Finite-size gap criteria for a 4-state chain with a matrix-product ground state

On an infinite chain with the states |0⟩, |1⟩, |2⟩, |3⟩, Ω has amplitudes ⋯A(s₁)A(s₂)⋯, where
A(0) = [[1,−1], [−2,2]]
A(1) = [[0,2], [1,1]]
A(2) = [[1,−2], [2,−1]]
A(3) = [[2,1], [1,0]]
In H = Σhᵢ, each h projects 2 adjacent sites on the kernel of their density matrix in Ω. Bound the bulk gap Δ.

All bounds are rounded outwards (lower ones down, upper ones up). The percentage width comes from the printed bounds, as does the percentage after “at least”, which is rounded down.

The entries of A(s₁)A(s₂) give the 2-site states that occur in Ω:
(1,1): 3|00⟩ − |01⟩ − |02⟩ + |03⟩ − 4|10⟩ + 2|11⟩ + 4|12⟩ + 2|13⟩ + 5|20⟩ − 2|21⟩ − 3|22⟩ + |31⟩ + 4|32⟩ + 5|33⟩
(1,2): −3|00⟩ + |01⟩ − |02⟩ + |03⟩ + 4|10⟩ + 2|11⟩ − 2|12⟩ − 5|20⟩ + |23⟩ + 5|31⟩ − 5|32⟩ + 2|33⟩
(2,1): −6|00⟩ + 2|01⟩ + 2|02⟩ − 2|03⟩ − |10⟩ + |11⟩ + 3|12⟩ + 3|13⟩ + 4|20⟩ − |21⟩ + 3|23⟩ + |30⟩ + |32⟩ + 2|33⟩
(2,2): 6|00⟩ − 2|01⟩ + 2|02⟩ − 2|03⟩ + |10⟩ + 3|11⟩ − 3|12⟩ + |13⟩ − 4|20⟩ + 3|21⟩ − 3|22⟩ + 2|23⟩ − |30⟩ + 2|31⟩ − 2|32⟩ + |33⟩
They span 4 of 16 dimensions. Products of length 1 span all 2×2 matrices and 2 sites have exactly 4 zero-energy states. So on any longer stretch those differ only by their end indices, and Ω is the infinite chain's only one. The range of h is the orthogonal complement, spanned by these vectors:
|02⟩ + |03⟩
|21⟩ + |22⟩ + |31⟩ + |32⟩
|01⟩ + |03⟩ − |12⟩ + |23⟩ − |30⟩ + |32⟩
|01⟩ − |10⟩ − |11⟩ + |21⟩ − |30⟩ + |31⟩
|02⟩ − |10⟩ − |11⟩ − |12⟩ − |21⟩ + |31⟩
|02⟩ − |10⟩ − |11⟩ − |13⟩ − |32⟩ + |33⟩
|03⟩ − |11⟩ + |13⟩ − |20⟩ + |23⟩ + |32⟩
|00⟩ + |01⟩ − |12⟩ + |13⟩ + |20⟩ − |21⟩ + |22⟩ − |32⟩
|01⟩ + |02⟩ − |13⟩ − |20⟩ − |21⟩ − |22⟩ + |30⟩ + |32⟩
|03⟩ − |10⟩ + |11⟩ − |13⟩ + |21⟩ + |22⟩ + |23⟩ + |30⟩
|03⟩ − |12⟩ + |20⟩ + |21⟩ + |30⟩ − |31⟩ − |32⟩ + |33⟩
|10⟩ + |12⟩ − |13⟩ + |20⟩ + |21⟩ − |22⟩ + |31⟩ − |33⟩

H² is H plus anticommutators, and only those of overlapping terms can be negative. Projectors obey {h₁,h₂} ≥ −c(h₁ + h₂), where c² is the largest eigenvalue x < 1 of h₁h₂. Its distinct blocks with such an x above 0:
On the 64 states connected to |000⟩ h₁ and h₂ have ranks 48 and 48; x = 0.270
So c ≤ 0.52: H² ≥ (1 − 2c)H has coefficient −0.04 and fails.

Finite-size criteria. Let εₘ be the least nonzero level of m consecutive terms. Here ε₄ ≥ 0.4332, so for weights wⱼ the translates of (Σwⱼhⱼ)² sum to at least ε₄(Σwⱼ)²H/4, by Cauchy–Schwarz. That sum counts the products of terms n apart with weight qₙ = Σwⱼwⱼ₊ₙ. Compared with q₁H², it lacks only products of commuting terms, which are ≥ 0, and h² = h bounds its excess.
Knabe's flat weights: w = (1, 1, 1, 1), q = (4, 3, 2, 1), so 3H² + H ≥ (4²/4)·0.4332H, and Δ ≥ 0.244.
Gosset and Mozgunov's j(m + 1 − j): w = (2, 3, 3, 2), q = (26, 21, 12, 4), so 21H² + 5H ≥ (10²/4)·0.4332H, and Δ ≥ 0.277.

The transfer map E(X) = ΣA(s)XA(s)ᵀ is [[6,−1,−1,10], [2,1,1,2], [2,1,1,2], [10,−5,−5,6]] on X₁₁,X₁₂,X₂₁,X₂₂. From (x + 4)x(x − 4)(x − 14) = 0 its top eigenvalue is λ = 14, with left eigenvector L = [[2,−1], [−1,2]] and right R = [[29,9], [9,25]]. The next in modulus is 4, so the correlation length is 0.798.

One site has density matrix [[252,−74,−36,−2], [−74,104,−18,60], [−36,−18,135,−21], [−2,60,−21,139]]/630. A single mode Σₓe^(ikx)(Oₓ − ⟨O⟩)Ω is orthogonal to Ω, so Δ is at most its energy f/S, where f and S are the Fourier sums over all x of ⟨O₀†HOₓ⟩ and of the connected Cₓ = ⟨O₀†Oₓ⟩. Cₓ and S come from unrounded values. The 9 best distinct bounds from the |s⟩⟨t|, with k the best multiple of π/2 or π/3 for each O:
O | ⟨O⟩ | C₀, C₁, C₂ | f | k | S | Δ ≤
|0⟩⟨0| | 2/5 | 6/25, 17/175, 34/1225 | 0.228 + 0.0714 cos k | 0 | 64/125 | 0.585
|0⟩⟨2| | −2/35 | 517/2450, −4/1225, 122/8575 | 0.2457 + 0.04053 cos k | π | 0.2564 | 0.801
|1⟩⟨2| | −1/35 | 523/2450, −11/350, 0.00579 | 0.324 − 0.0434 cos k | π | 0.295 | 1.25
|2⟩⟨0| | −2/35 | 486/1225, −4/1225, 122/8575 | 0.542 + 0.0635 cos k | π | 0.442 | 1.09
|2⟩⟨1| | −1/35 | 0.164, −11/350, 0.00579 | 0.238 − 0.0432 cos k | π | 0.246 | 1.15
|2⟩⟨3| | −1/30 | 461/2100, −0.0164, 0.00321 | 0.326 − 0.0285 cos k | π | 0.265 | 1.34
|3⟩⟨1| | 2/21 | 344/2205, −2/735, 41/10290 | 0.221 − 0.0221 cos k | 0 | 643/3969 | 1.23
|3⟩⟨2| | −1/30 | 0.213, −0.0164, 0.00321 | 0.305 − 0.0199 cos k | π | 0.258 | 1.26
|3⟩⟨3| | 139/630 | 0.172, 0.0376, 0.00449 | 0.214 + 0.0534 cos k | 0 | 0.264 | 1.02
Optimizing a plane wave of one tensor B that replaces the A's on 1, 2, 3, 4 sites (12, 48, 192, 768 parameters, 4 s) gives Δ ≤ 0.3869, 0.3858, 0.3858, 0.3858 at k = π.

The lower bounds from each length follow. A semidefinite program also finds a γ for which H² − γH splits into positive m-term pieces and positive distant products, so Δ ≥ γ.
m | largest matrix | εₘ ≥ | Knabe | Gosset–Mozgunov | unknowns in the program | γ | seconds
2 | 64 | 0.4803 | none | none | 78 | 0.362 | 0.06
3 | 256 | 0.4740 | 0.211 | 0.241 | 1830 | 0.3830 | 5
4 | 1024 | 0.4332 | 0.244 | 0.277 | – | not run | 1

So 0.3830 ≤ Δ ≤ 0.3858, a width of 0.73% of the upper bound. The level ε₄ exceeds Δ by at least 12%.

Multiplying A(0) by t and rebuilding h gives these brackets, from γ on 3 terms and B on 3 sites:
t | correlation length | Δ
1/3 | 1.03 | 0.240 to 0.244
1/2 | 0.995 | 0.270 to 0.273
1 | 0.798 | 0.383 to 0.386
2 | 0.591 | 0.393 to 0.430
3 | 0.416 | 0.454 to 0.456